Effective mass along ∇z from the ground state's density, in an orthorhombic lattice with space group Pccm

In the infinite continuum, H = −∇² + (∇²√ρ)/√ρ has ground state √ρ, where

ρ = 1 − 0.4 C₁ + 0.4 C₂ + 0.6 C₃
C₁ = cos x
C₂ = cos x cos y
C₃ = sin x sin y cos z

The coordinates are the phases of the reciprocal basis vectors, in which ∇² = ∂x² + 1.5∂y² + 2∂z². For small k along ∇z the lowest band is φ|k|². Bound φ = m/m*, which is also a mean-field condensate's superfluid fraction at this density.

Bounds are rounded outwards (lower ones down, upper ones up). Percentages come from the printed numbers.

For periodic u, the state √ρ exp(iκ(z + u)) has energy κ²J, where J = ⟨ρ|∇(z + u)|²⟩ is a mean over the cell. The best u is exact to order κ², so φ = min J/2. Subdividing the cell proves 0.19 ≤ ρ ≤ 1.81, so φ ≥ 0.19. By Cauchy–Schwarz, any conserved current also gives a lower bound. A uniform one gives φ ≥ 1/⟨1/ρ⟩ ≥ 0.77, and straight streamlines (Leggett) the mean of each line's harmonic mean, φ ≥ 0.94. At fixed z, ρ averages to 1, so no u(z) improves on φ ≤ 1.

Any u has a residual r = ∇·ρ∇(z + u), and correcting it would lower J by exactly ⟨r (−∇·ρ∇)⁻¹ r⟩. Replacing ρ there by its extremes puts the minimum between J − R/0.19 and J − R/1.81, where R = ⟨r (−∇²)⁻¹ r⟩. These seven waves are needed, with −∇²f = tf:

wave | t | mean square
f₁ = sin x sin y sin z | 4.5 | 1/8
f₂ = sin 2x sin y sin z | 7.5 | 1/8
f₃ = sin 2z | 8 | 1/2
f₄ = sin 2x sin 2y sin z | 12 | 1/8
f₅ = cos 2x sin 2z | 12 | 1/4
f₆ = cos 2y sin 2z | 14 | 1/4
f₇ = cos 2x cos 2y sin 2z | 18 | 1/8

∇z·∇C₁ = 0, ∇z·∇C₂ = 0 and ∇z·∇C₃ = −2 f₁. So u = 0 has r = −1.2 f₁ and R = 1.2²×(1/8)/4.5 ≈ 0.04000, giving 0.894 ≤ φ ≤ 0.989, which gains nothing from below. Next vary u in f₁.

−∇·(C₁∇f₁) = (11/4) f₂
−∇·(C₂∇f₁) = (7/4) f₄
−∇·(C₃∇f₁) = (1/2) f₃ − (3/4) f₅ − (7/8) f₆ + (9/8) f₇

With coefficient c₁, J = 2 + 0.3 c₁ + 0.5625 c₁². Near its minimum, u = −0.27 f₁ has J ≈ 1.96001 and
r = 0.015 f₁ − 0.297 f₂ + 0.081 f₃ + 0.189 f₄ − 0.1215 f₅ − 0.14175 f₆ + 0.18225 f₇.
Then R ≈ 0.00316 (its largest parts being 47% from f₂, 13% from f₃ and 12% from f₄), so 0.9716 ≤ φ ≤ 0.9792. The best u has the symmetry of ∇z·∇ρ, and all such waves up to a cutoff give:

symmetrized waves in u | J/2 ≤ | φ ≥ | φ ≤ | width/(1 − φ) | time
1 with t ≤ 4.5 | 0.9801 | 0.9719 | 0.9792 | 33% | 0.8 ms
3 with t ≤ 8 | 0.9791 | 0.9748 | 0.9787 | 18% | 7 ms
7 with t ≤ 10.5 | 0.9790 | 0.9751 | 0.9786 | 16% | 0.9 ms
16 with t ≤ 17 | 0.97828 | 0.97734 | 0.97818 | 3.8% | 0.9 ms
37 with t ≤ 30 | 0.97807 | 0.97793 | 0.97805 | 0.55% | 1 ms
82 with t ≤ 46.5 | 0.978031 | 0.978013 | 0.978029 | 0.073% | 2 ms
182 with t ≤ 78 | 0.97802572 | 0.97802460 | 0.97802560 | 0.0046% | 7 ms
401 with t ≤ 129.5 | 0.97802539 | 0.97802534 | 0.97802539 | 0.00023% | 17 ms

So 1.02246834 ≤ m*/m ≤ 1.02246840. Second order in ρ − 1 gives 1 − 0.04000/2, which is provably too high, by about 9.0% of 1 − φ. Along ∇x, φ lies in [0.8784, 0.8785], so that direction is heavier. Along ∇y, φ lies in [0.9551, 0.9552], so that direction is heavier.

Changing the modulation gives:

ρ | second order | certified φ
1 − 0.2 C₁ + 0.2 C₂ + 0.3 C₃ | 0.9950 | [0.9948, 0.9949]
1 + 0.4 C₂ + 0.6 C₃ | 0.9800 | [0.9790, 0.9791]
1 − 0.4 C₁ + 0.6 C₃ | 0.9800 | [0.9783, 0.9784]
1 − 0.4 C₁ + 0.4 C₂ | 1 | 1